Ising chain, with J₁, J₂, K, L and h

An infinite chain has spins σ = ±1. The energy is the sum over i of w = J₁σᵢ₋₁σᵢ + J₂σᵢ₋₂σᵢ + Kσᵢ₋₂σᵢ₋₁σᵢ + Lσᵢ₋₄σᵢ₋₂σᵢ − hσᵢ. Bound the least energy per site, E₀, over all sequences, for (J₁, J₂, K, L, h) = (6, −1, 5, −5, 8) and (3, 1, −2, 2, 1).

A sequence is a walk v → v′ on 16 states, the last four symbols, and w(x) is the cost of appending x. For any function u, u(v′) − u(v) telescopes, so E₀ ≥ min [w + u(v′) − u(v)] over all steps. Any cycle's mean cost is an upper bound, and the best u reaches the minimum mean cycle.

For (6, −1, 5, −5, 8), no step is cheaper than appending + to +++−, so E₀ ≥ −6 − 1 − 5 − 5 − 8 = −25. Howard's policy iteration chooses one step p from each state, at first the cheapest. It keeps the best cycle, reroutes the states that miss it, and solves u(v) = w − (cycle mean) + u(v′) along p. The next round takes the steps of least w + u(v′). The table gives each round's p, after rerouting, and its u.

v | w(+) | w(−) | p₁ | u₁ | p₂ | u₂
++++ | −3 | 3 | − | 12 | − | 44/3
+++− | −25 | 25 | + | 0 | + | 0
++−+ | −1 | 1 | + | 16 | − | 40/3
++−− | −3 | 3 | + | 26 | + | 32
+−++ | −3 | 3 | + | 8 | + | 40/3
+−+− | −25 | 25 | + | −10 | + | 2/3
+−−+ | −1 | 1 | + | 20 | − | 70/3
+−−− | −3 | 3 | + | 16 | + | 24
−+++ | 7 | −7 | − | 2 | − | 14/3
−++− | −15 | 15 | + | 10 | + | 10
−+−+ | −11 | 11 | + | 6 | + | 14
−+−− | −13 | 13 | + | 16 | + | 22
−−++ | 7 | −7 | − | 12 | − | 44/3
−−+− | −15 | 15 | + | 0 | + | 32/3
−−−+ | −11 | 11 | + | 10 | + | 46/3
−−−− | −13 | 13 | + | 6 | + | 14

Gaps are relative to the full range of the energy per site, from the minimum to the maximum mean cycle, 74/3.
Round 1: repeating (+++−) gives E₀ ≤ −9. The worst step, ++−+ → +−+−, gives E₀ ≥ 1 − 10 − 16 = −25, a gap of 65%.
Round 2: repeating (+−+++−) gives E₀ ≤ −35/3. Take u = u₂. Then no excess Δ = w + u(v′) − u(v) + 35/3 is negative:

v | u | Δ(+) | Δ(−)
++++ | 44/3 | 26/3 | 0
+++− | 0 | 0 | 206/3
++−+ | 40/3 | 32/3 | 0
++−− | 32 | 0 | 20/3
+−++ | 40/3 | 0 | 34/3
+−+− | 2/3 | 0 | 58
+−−+ | 70/3 | 2 | 0
+−−− | 24 | 0 | 14/3
−+++ | 14/3 | 86/3 | 0
−++− | 10 | 0 | 146/3
−+−+ | 14 | 0 | 28/3
−+−− | 22 | 0 | 80/3
−−++ | 44/3 | 26/3 | 0
−−+− | 32/3 | 0 | 38
−−−+ | 46/3 | 0 | 18
−−−− | 14 | 0 | 74/3

Δ vanishes along +−+− → −+−+ → +−++ → −+++ → +++− → ++−+ → +−+−, which repeats (+++−+−), so E₀ = (J₂ + 3L − J₁ − K − h)/3 = −35/3. No other cycle ties. A cheapest fault, …(+++−+−) +− (+++−+−)…, pays 28/3 on −+−+ → +−+−. Now vary J₂ alone. As E₀ is concave, certificates at the crossings and limits (not shown) prove the whole table.

a ground state | E₀ | range
(+−) | J₂ − 6 | J₂ ≤ −8
(+++−+−) | (J₂ − 34)/3 | −8 ≤ J₂ ≤ 7
(+++−) | −9 | 7 ≤ J₂ ≤ 9
(++−−) | −J₂ | J₂ ≥ 9

For (3, 1, −2, 2, 1), no step is cheaper than appending + to ++−−, so E₀ ≥ −3 − 1 − 2 − 2 − 1 = −9.

v | w(+) | w(−) | p₁ | u₁ | p₂ | u₂
++++ | 3 | −3 | − | −4 | − | −4
+++− | 1 | −1 | − | −4 | − | −4
++−+ | 1 | −1 | − | 2 | − | 2
++−− | −9 | 9 | + | −6 | + | −6
+−++ | 3 | −3 | − | 2 | − | 0
+−+− | 1 | −1 | − | 0 | − | 0
+−−+ | 1 | −1 | − | 0 | − | 0
+−−− | −9 | 9 | + | −10 | + | −10
−+++ | −1 | 1 | + | −2 | + | −2
−++− | −3 | 3 | + | 2 | − | 0
−+−+ | 5 | −5 | − | −2 | − | −2
−+−− | −5 | 5 | + | −2 | + | −2
−−++ | −1 | 1 | + | 0 | + | 0
−−+− | −3 | 3 | + | −2 | + | −2
−−−+ | 5 | −5 | − | −4 | − | −4
−−−− | −5 | 5 | + | −6 | + | −6

Gaps are relative to the full range, 8.
Round 1: repeating (−+−+−) gives E₀ ≤ −3. The worst step, −++− → ++−−, gives E₀ ≥ 3 − 6 − 2 = −5, a gap of 25%.
Round 2: repeating (−+−+−) gives E₀ ≤ −3. Take u = u₂. Then no excess Δ = w + u(v′) − u(v) + 3 is negative:

v | u | Δ(+) | Δ(−)
++++ | −4 | 6 | 0
+++− | −4 | 10 | 0
++−+ | 2 | 2 | 0
++−− | −6 | 0 | 8
+−++ | 0 | 4 | 0
+−+− | 0 | 2 | 0
+−−+ | 0 | 4 | 0
+−−− | −10 | 0 | 16
−+++ | −2 | 0 | 2
−++− | 0 | 2 | 0
−+−+ | −2 | 10 | 0
−+−− | −2 | 0 | 0
−−++ | 0 | 0 | 4
−−+− | −2 | 0 | 6
−−−+ | −4 | 12 | 0
−−−− | −6 | 0 | 8

Δ vanishes along −+−− → +−−+ → −−+− → −+−+ → +−+− → −+−−, which repeats (+−+−−), so E₀ = (J₂ + 3K + h − 3J₁ − L)/5 = −3. Other cycles, such as (+−+−−−), have no excess either. In all, 8 steps on 7 states lie on such cycles. The largest eigenvalue of their adjacency matrix is the root 1.1347 of x⁶ − x − 1, whose logarithm, 0.126, is the residual entropy per site. Now vary h ≥ 0 alone.

a ground state | E₀ | range
(+−+−−−) | (h − 10)/3 | 0 ≤ h ≤ 1
(+−+−−) | (h − 16)/5 | 1 ≤ h ≤ 9/4
(++++−−) | (−6 − h)/3 | 9/4 ≤ h ≤ 9
(+) | 4 − h | h ≥ 9